Casimir bounds for a Heisenberg magnet in a field on an infinite decorated chain of three sites per cell

Site i has spin sᵢ and spin vector Sᵢ (ħ = 1). H is the sum of h over all shifts of the site numbers by multiples of 3. Enclose the ground-state energy per cell, e₀, for
  h = 2S₁·S₂ + 2S₁·S₅ + 2S₂·S₃ + 2S₂·S₅ + 2S₂·S₆ − S₃·S₆ − 8(S₁ᶻ + S₂ᶻ + S₃ᶻ), with spin 3/2 on sites 1 and 2; 1/2 on site 3

Bounds are rounded outwards (lower ones down, upper ones up). Percentages come from the rounded numbers as printed.

Giving each term its own lowest eigenvalue, e₀ ≥ −223/4. Larger blocks can do better, and the addition of angular momenta solves some of them. Translates of a term count as the same term.

If the spins of two groups of sites add up to p ≥ q, the scalar product of their spin vectors is at least −q(p + 1). Two groups of sites whose spins add up to p and q have, at total spin S, a scalar product of at least [S(S+1) − p(p+1) − q(q+1)]/2. When a block's field μ equals one of its allowed values of S, S(S+1)/2 − μS is least there. Allowing single bonds to take shares of the field, write h as the sum of the left sides in
  −S₃·S₆ ≥ −1/4
  8(−S₃ᶻ) ≥ −4
  2[S₁·S₂ − 2(S₁ + S₂)ᶻ] ≥ 2[(6 − 2·(15/4))/2 − 4] = −19/2
  2[S₁·S₅ − 2(S₁ + S₅)ᶻ] ≥ −19/2
  2S₅·S₂ ≥ −2·(3/2)·(5/2) = −15/2
  2S₂·S₃ ≥ −2·(1/2)·(5/2) = −5/2
  2S₂·S₆ ≥ −5/2
The shared terms add up: −2·2 − 2·2 = −8 for S₁ᶻ, S₂ᶻ. So e₀ ≥ −143/4 = −35.75.

Allowing stars (a site with some of its neighbours), write h as the sum of the left sides in
  −S₃·S₆ ≥ −1/4
  S₅·S₂ − (S₂ + S₅)ᶻ ≥ (2 − 2·(15/4))/2 − 1 = −15/4
  (4/5)[S₅·(S₁ + S₄) − (5/2)(S₁ + S₄ + S₅)ᶻ] ≥ (4/5)[(35/4 − 15/4 − 12)/2 − 25/4] = −39/5
  (3/10)S₅·(S₂ + S₈) ≥ −(3/10)·(3/2)·4 = −9/5
  S₅·(S₁ + S₆ + S₉) − 2(S₁ + S₅ + S₆ + S₉)ᶻ ≥ (6 − 15/4 − 35/4)/2 − 4 = −29/4
  S₂·(S₁ + S₃ + S₆) − 2(S₁ + S₂ + S₃ + S₆)ᶻ ≥ −29/4
  (1/5)S₅·(S₁ + S₂ + S₄ + S₈) ≥ −(1/5)·(3/2)·7 = −21/10
Here 1 + (3/10)·2 + (1/5)·2 = 2 for S₂·S₅; −1·2 − (4/5)·(5/2) − 1·2 − 1·2 = −8 for S₂ᶻ; 4/5 + 1 + 1/5 = 2 for S₁·S₅, S₁·S₂; −(4/5)·5 − 1·2 − 1·2 = −8 for S₁ᶻ; 1 + 1 = 2 for S₂·S₃, S₂·S₆; −1·4 − 1·4 = −8 for S₃ᶻ. So e₀ ≥ −151/5 = −30.2.

Over all pairs of a group with total spin S, Σ Sᵢ·Sⱼ = [S(S+1) − Σ sᵢ(sᵢ+1)]/2. Allowing fully connected groups, write h as the sum of the left sides in
  −S₃·S₆ ≥ −1/4
  (1/3)[S₅·(S₁ + S₆ + S₉) − 3(S₁ + S₅ + S₆ + S₉)ᶻ] ≥ (1/3)[(12 − 15/4 − 35/4)/2 − 9] = −37/12
  (1/3)[S₂·(S₁ + S₃ + S₆) − 3(S₁ + S₂ + S₃ + S₆)ᶻ] ≥ −37/12
  (1/4)[S₅·(S₁ + S₄ + S₆ + S₉) − (7/2)(S₁ + S₄ + S₅ + S₆ + S₉)ᶻ] ≥ (1/4)[(63/4 − 15/4 − 20)/2 − 49/4] = −65/16
  (1/4)[S₅·(S₁ + S₄ + S₆ + S₉) − (9/2)(S₁ + S₄ + S₅ + S₆ + S₉)ᶻ] ≥ (1/4)[(99/4 − 15/4 − 20)/2 − 81/4] = −79/16
  (11/12)[S₁·S₂ + S₁·S₅ + S₂·S₅ − (3/2)(S₁ + S₂ + S₅)ᶻ] ≥ (11/12)[(15/4 − 3·(15/4))/2 − 9/4] = −11/2
  (1/4)[S₁·S₂ + S₁·S₅ + S₂·S₅ − (5/2)(S₁ + S₂ + S₅)ᶻ] ≥ (1/4)[(35/4 − 3·(15/4))/2 − 25/4] = −15/8
  (5/6)[S₂·S₅ + S₂·S₆ + S₅·S₆] ≥ (5/6)(3/4 − 2·(15/4) − 3/4)/2 = −25/8
Here 1/3 + 1/4 + 1/4 + 11/12 + 1/4 = 2 for S₁·S₅, S₁·S₂; 1/3 + 1/3 + 1/4 + 1/4 + 5/6 = 2 for S₂·S₃, S₂·S₆; −(1/3)·3 − (1/3)·3 − (1/4)·(7/2) − (1/4)·(9/2) − (11/12)·3 − (1/4)·5 = −8 for S₂ᶻ; −(1/3)·3 − (1/3)·3 − (1/4)·7 − (1/4)·9 − (11/12)·(3/2) − (1/4)·(5/2) = −8 for S₁ᶻ; −(1/3)·6 − (1/3)·6 − (1/4)·7 − (1/4)·9 = −8 for S₃ᶻ; 11/12 + 1/4 + 5/6 = 2 for S₂·S₅. So e₀ ≥ −311/12 ≥ −25.9167. Allowing bipartite blocks (two groups with every bond between them) gains nothing.

For an upper bound, take the state, repeated every six sites, with
  S₄ + S₇ + S₁₁ + S₁₂ (spin 5) and S₈ coupled to spin 7/2 up, with scalar product −9 and ⟨S₄ᶻ⟩ = ⟨S₇ᶻ⟩ = ⟨S₁₁ᶻ⟩ = 7/5, ⟨S₈ᶻ⟩ = −7/6, ⟨S₁₂ᶻ⟩ = 7/15
  S₃ᶻ = 1/2
In a group of sites at its largest spin p, Sᵢ acts as sᵢ/p times the group's spin, and an inner bond gives sᵢsⱼ. The moments follow from a rule: if spins p and q are coupled to total spin S with Sᶻ = S, the first has the mean z component [S(S+1) + p(p+1) − q(q+1)]/(2S + 2). A bond between separate factors of the state gives ⟨Sᵢᶻ⟩⟨Sⱼᶻ⟩. Two cells give e₀ ≤ [2·(−27/10) + 2·(9/4) + 2·(−7/6)·(1/2) + 2·(−27/10) + 2·(−9/10) − (1/2)·(7/15) + 2·(7/5)·(7/5) + 2·(−27/10) + 2·(3/4) + 2·(7/5)·(−7/6) + 2·(7/5)·(1/2) − (7/15)·(1/2) − 8·4]/2 = −21.79.

Hence −25.9167 ≤ e₀ ≤ −21.79, a gap of 19% of the trial energy's depth below the spectrum's mean (at 0).